Two-electron density-matrix bounds for cyclic CH₄N₂ with C–N at 1.7 Å, (8e, 8o)

The model geometry is C2, with these bond lengths in Å: each C–N 1.43; N1–N2 1.46; C–H1, C–H2 1.09; N1–H3, N2–H4 1.02. Angles: H1–C–N1 115°, H2–C–N1 120°, H3–N1–C 110°. Dihedrals: N2–C–N1–H3 −97°, H1–C–N1–N2 about −112°, H2–C–N1–N2 about 104°. From there C–N1 and C–N2 are set to 1.7 Å, with the other exactly given coordinates fixed. H is the Coulomb Hamiltonian of 8 electrons in the 8 natural orbitals of a ¹A CASSCF/cc-pVDZ solution, with 8 inner orbitals (5 a, 3 b) kept full. This finite model is defined by its integrals in double precision, and its lower bounds say nothing about the continuum.

Orbitals (C2 labels; main atomic weights):
1 (b): σ(N–H); N 2p 55%, H3/H4 1s 33%
2 (a): σ(N–H); N 2p 55%, H3/H4 1s 39%
3 (a): σ(C–N); N 2p 62%, C 2p 28%
4 (b): σ(C–N); C 2p 50%, N 2p 48%
5 (b): σ*(C–N); N 2p 48%, C 2p 48%
6 (a): σ*(C–N); C 2p 37%, N 2p 32%
7 (a): σ*(N–H); H3/H4 1s 53%, N 2p 32%
8 (b): σ*(N–H); H3/H4 1s 61%, N 2p 23%

The determinant Φ with occupations |22220000⟩ lies at −148.9517 hartree. E is H's lowest singlet eigenvalue, in millihartree (mEh) from there, and −E will be called the correlation energy. How closely does each positivity condition bound E, and what does it forbid?

Energy bounds are rounded outwards (lower ones down, upper ones up). The gaps and percentages that follow come from the printed numbers, and are rounded down where marked ≥.

⟨H⟩ is linear in the one- and two-electron density matrices (the moments), so its minimum under conditions that every state obeys is a lower bound, here certified in interval arithmetic. The minimizing moments are called the optimum. With annihilators a, occupations n = a†a and their total N, ⟨B†B⟩ ≥ 0 for any linear combination B of monomials aa (D), a†a† (Q) or a†a (G). For aaa (T1) or a†aa (T2), the three-electron terms cancel in ⟨B†B + BB†⟩ ≥ 0. The moments are spin-invariant, and obey the sum rules ⟨X(N − 8)⟩ = ⟨XS_z⟩ = 0 for X = 1 or a†a. So the 8 electrons form 10 singlet and 18 triplet pairs, as do the 8 holes. The 580 distinct moments fill blocks of these sizes.
operators | A | B
D, Q, spin 0 | 20 | 16
D, Q, spin 1 | 12 | 16
G, spin 0 | 32 | 32
G, spin 1 | 32 | 32
T1, spin 1/2 | 84 | 84
T1, spin 3/2 | 28 | 28
T2, spin 1/2 | 256 | 256
T2, spin 3/2 | 112 | 112

H couples Φ by V = 194 mEh to a function with occupations |22111100⟩ that lies Δ = 1279 above it, so those two alone reach about Δ/2 − √(V² + Δ²/4) = −29. Full CI (900 ¹A functions) gives a state Ψ with the leading weights |22220000⟩ 0.915, |22111100⟩ 0.024, |22202000⟩ 0.022, |11220011⟩ 0.0082, |22020200⟩ 0.0068, |22200200⟩ 0.0031 and occupations 1.979, 1.976, 1.951, 1.919, 0.081, 0.050, 0.022, 0.022. Ψ proves E ≤ −122.093 and is numerically exact, so a lower bound's gap to that is its own slack. Among cheaper upper bounds, CISD (81 functions) gives −115.0, CISDT (289 functions) gives −115.3 and CISDTQ (611 functions) gives −121.947.

In the ladder, Pauli caps each spin orbital at one electron. An eigenvalue is the least value of a condition's mean square over B with coefficients of norm 1, and the last column has those below −10⁻⁵ of the next two conditions, at each optimum.
conditions | E ≥ | gap | gap over −E | seconds | eigenvalues
D | −4644 | 4521.907 | 3704% | 0.1 | Q −3.0, G −12
D+Pauli | −3391 | 3268.907 | 2677% | 0.1 | Q −1.0, G −6.0
DQ | −594 | 471.907 | 387% | 0.1 | G −3.0, T1 −0.50
DG | −132.65 | 10.557 | 8.6% | 0.2 | Q −0.031, T1 −0.029
DQG | −129.53 | 7.437 | 6.1% | 0.2 | T1 −0.0056, T2 −0.0088
DQG+T1 | −124.29 | 2.197 | 1.8% | 0.7 | T2 −0.0035
DQG+T2 | −122.477 | 0.384 | 0.31% | 4.1 | –
DQG+T1+T2 | −122.474 | 0.381 | 0.31% | 4.5 | –

D alone lets orbital 1 [σ(N–H)] hold 3.81 electrons, and Pauli closes 28% of the D gap.

The D+Pauli optimum violates Q, for example on orbitals 2 [σ(N–H)] and 3 [σ(C–N)]. For B = a†₂↑a†₃↑, B†B = (1−n₂↑)(1−n₃↑) = 1 − n₂↑ − n₃↑ + n₂↑n₃↑ has the rounded mean 0.000 in Ψ, but −0.886 in that optimum. In all, Q closes 86% of the D+Pauli gap. Imposing this inequality alone gives E ≥ −3383, or 0.3% of the gain from Q. All of Q on these 2 orbitals gives E ≥ −3350, or 1.5% of that gain.

The DQ optimum violates G, for example on orbitals 2 [σ(N–H)], 4 [σ(C–N)], 5 [σ*(C–N)] and 7 [σ*(N–H)]. Take B₁ = a†₂↑a₄↓ and B₂ = a†₇↑a₅↓.
rounded mean of | Ψ | DQ
B₁†B₁ = (1−n₂↑)n₄↓ = n₄↓ − n₂↑n₄↓ | 0.011 | −0.065
B₂†B₂ = n₅↓(1−n₇↑) = n₅↓ − n₅↓n₇↑ | 0.039 | −0.177
B₁†B₂ = a†₄↓a₂↑a†₇↑a₅↓ = a†₄↓a†₇↑a₅↓a₂↑ | −0.003 | 1.021
The last column's −0.177 for B₂ is already impossible, and the cross term makes it worse. For B = B₁ − B₂, ⟨B†B⟩ = −0.065 − 0.177 − 2×1.021 = −2.284, against 0.056 in Ψ. In all, G closes 98% of the DQ gap. Imposing this 2×2 block alone gives E ≥ −585, or 1.9% of the gain from G. All of G on these 4 orbitals gives E ≥ −576, or 3.9% of that gain.

The DG optimum violates Q, for example on orbitals 2 [σ(N–H)], 4 [σ(C–N)] and 5 [σ*(C–N)]. Take B₁ = a†₅↑a†₅↓, B₂ = a†₄↑a†₄↓ and B₃ = a†₂↑a†₂↓.
rounded mean of | Ψ | DG
B₁†B₁ = (1−n₅↑)(1−n₅↓) = 1 − n₅↑ − n₅↓ + n₅↑n₅↓ | 0.945 | 0.946
B₂†B₂ = (1−n₄↑)(1−n₄↓) = 1 − n₄↑ − n₄↓ + n₄↑n₄↓ | 0.026 | 0.031
B₃†B₃ = (1−n₂↑)(1−n₂↓) = 1 − n₂↑ − n₂↓ + n₂↑n₂↓ | 0.006 | 0.006
B₁†B₂ = a₅↓a₅↑a†₄↑a†₄↓ = a†₄↑a†₄↓a₅↓a₅↑ | −0.146 | −0.176
B₁†B₃ = a₅↓a₅↑a†₂↑a†₂↓ = a†₂↑a†₂↓a₅↓a₅↑ | −0.005 | −0.026
B₂†B₃ = a₄↓a₄↑a†₂↑a†₂↓ = a†₂↑a†₂↓a₄↓a₄↑ | 0.001 | −0.011
For B = B₁ + 4B₂ + 3B₃, the last column gives ⟨B†B⟩ = 0.946 + 16×0.031 + 9×0.006 − 8×0.176 − 6×0.026 − 24×0.011 = −0.332, against 0.241 in Ψ. In all, Q closes 30% of the DG gap. Imposing this 3×3 block alone gives E ≥ −132.56, or 2.9% of the gain from Q. All of Q on these 3 orbitals gives E ≥ −132.56, or 2.9% of that gain.

The DQG optimum violates T1, for example on orbitals 4 [σ(C–N)] and 5, 6 [σ*(C–N)]. Take B₁ = a₆↓a₆↑a₄↑ and B₂ = a₅↓a₅↑a₄↑ (braces are anticommutators).
rounded mean of | Ψ | DQG
{B₁†, B₁} = n₄↑n₆↑n₆↓ + (1−n₄↑)(1−n₆↑)(1−n₆↓) = 1 − n₄↑ − n₆↑ − n₆↓ + n₄↑n₆↑ + n₄↑n₆↓ + n₆↑n₆↓ | 0.0303 | 0.0379
{B₂†, B₂} = n₄↑n₅↑n₅↓ + (1−n₄↑)(1−n₅↑)(1−n₅↓) | 0.0070 | 0.0027
{B₁†, B₂} = [n₄↑ + (1−n₄↑)]a†₆↑a†₆↓a₅↓a₅↑ = a†₆↑a†₆↓a₅↓a₅↑ | 0.0128 | 0.0140
In the last column the cross term's size exceeds the Cauchy–Schwarz limit √(0.0379×0.0027) = 0.0101. For B = B₁ − 2B₂, ⟨B†B + BB†⟩ = 0.0379 + 4×0.0027 − 4×0.0140 = −0.0073, against 0.0071 in Ψ. In all, T1 closes 70% of the DQG gap. Imposing this 2×2 block alone gives E ≥ −129.50, or 0.6% of the gain from T1. All of T1 on these 3 orbitals gives E ≥ −129.47, or 1.1% of that gain.

The DQG optimum violates T2, for example on orbitals 3 [σ(C–N)] and 5, 6 [σ*(C–N)]. Take B₁ = a†₆↓a₅↑a₃↑ and B₂ = a†₅↓a₆↑a₃↑.
rounded mean of | Ψ | DQG
{B₁†, B₁} = n₃↑n₅↑(1−n₆↓) + (1−n₃↑)(1−n₅↑)n₆↓ = n₆↓ + n₃↑n₅↑ − n₃↑n₆↓ − n₅↑n₆↓ | 0.0304 | 0.0384
{B₂†, B₂} = n₃↑(1−n₅↓)n₆↑ + (1−n₃↑)n₅↓(1−n₆↑) | 0.0071 | 0.0022
{B₁†, B₂} = −[n₃↑ + (1−n₃↑)]a†₅↑a†₅↓a₆↓a₆↑ = −a†₅↑a†₅↓a₆↓a₆↑ | −0.0128 | −0.0140
In the last column the cross term's size exceeds the Cauchy–Schwarz limit √(0.0384×0.0022) = 0.0092. For B = B₁ + 2B₂, ⟨B†B + BB†⟩ = 0.0384 + 4×0.0022 − 4×0.0140 = −0.0088, against 0.0076 in Ψ. In all, T2 closes 95% of the DQG gap. Imposing this 2×2 block alone gives E ≥ −129.46, or 1.0% of the gain from T2. All of T2 on these 3 orbitals gives E ≥ −129.42, or 1.6% of that gain.

T2 closes 83% of the DQG+T1 gap. Its eigenvalue −0.0035 at that optimum belongs to B = 0.38 n₆↑a₃↑ − 0.33 a†₅↑a₆↑a₄↑ + 0.30 n₆↓a₃↑ − 0.24 a†₅↓a₆↓a₄↑ − 0.24 a†₃↓a₄↓a₄↑ + …

The optima's moments, here and above, are uncertified. In this selection, n with no arrow counts both spins, and S is an orbital's spin.
rounded mean of | Ψ | DQG+T1+T2 | DQG+T1 | DQG | DQ
n₁ | 1.979 | 1.979 | 1.980 | 1.978 | 1.000
n₂ | 1.976 | 1.976 | 1.973 | 1.973 | 1.000
n₃ | 1.951 | 1.950 | 1.949 | 1.947 | 1.000
n₄ | 1.919 | 1.919 | 1.915 | 1.909 | 1.000
n₅ | 0.081 | 0.081 | 0.085 | 0.092 | 1.000
n₆ | 0.050 | 0.051 | 0.052 | 0.053 | 1.000
n₇ | 0.022 | 0.023 | 0.023 | 0.025 | 1.000
n₈ | 0.022 | 0.022 | 0.023 | 0.024 | 1.000
a†₅↑a†₅↓a₄↓a₄↑ | −0.146 | −0.146 | −0.151 | −0.168 | 0.000
a†₆↑a†₆↓a₃↓a₃↑ | −0.085 | −0.086 | −0.089 | −0.109 | 0.000
a†₆↑a†₆↓a₄↓a₄↑ | −0.056 | −0.055 | −0.054 | −0.050 | 0.000
S₅·S₆ | −0.017 | −0.017 | −0.017 | −0.016 | 0.107
S₃·S₄ | −0.017 | −0.017 | −0.017 | −0.015 | 0.270

So −122.474 ≤ E ≤ −122.093. CISD provably holds at least 115.0/129.53 ≥ 88.7% of the correlation energy by DQG, and 115.0/122.474 ≥ 93.8% by DQG+T1+T2.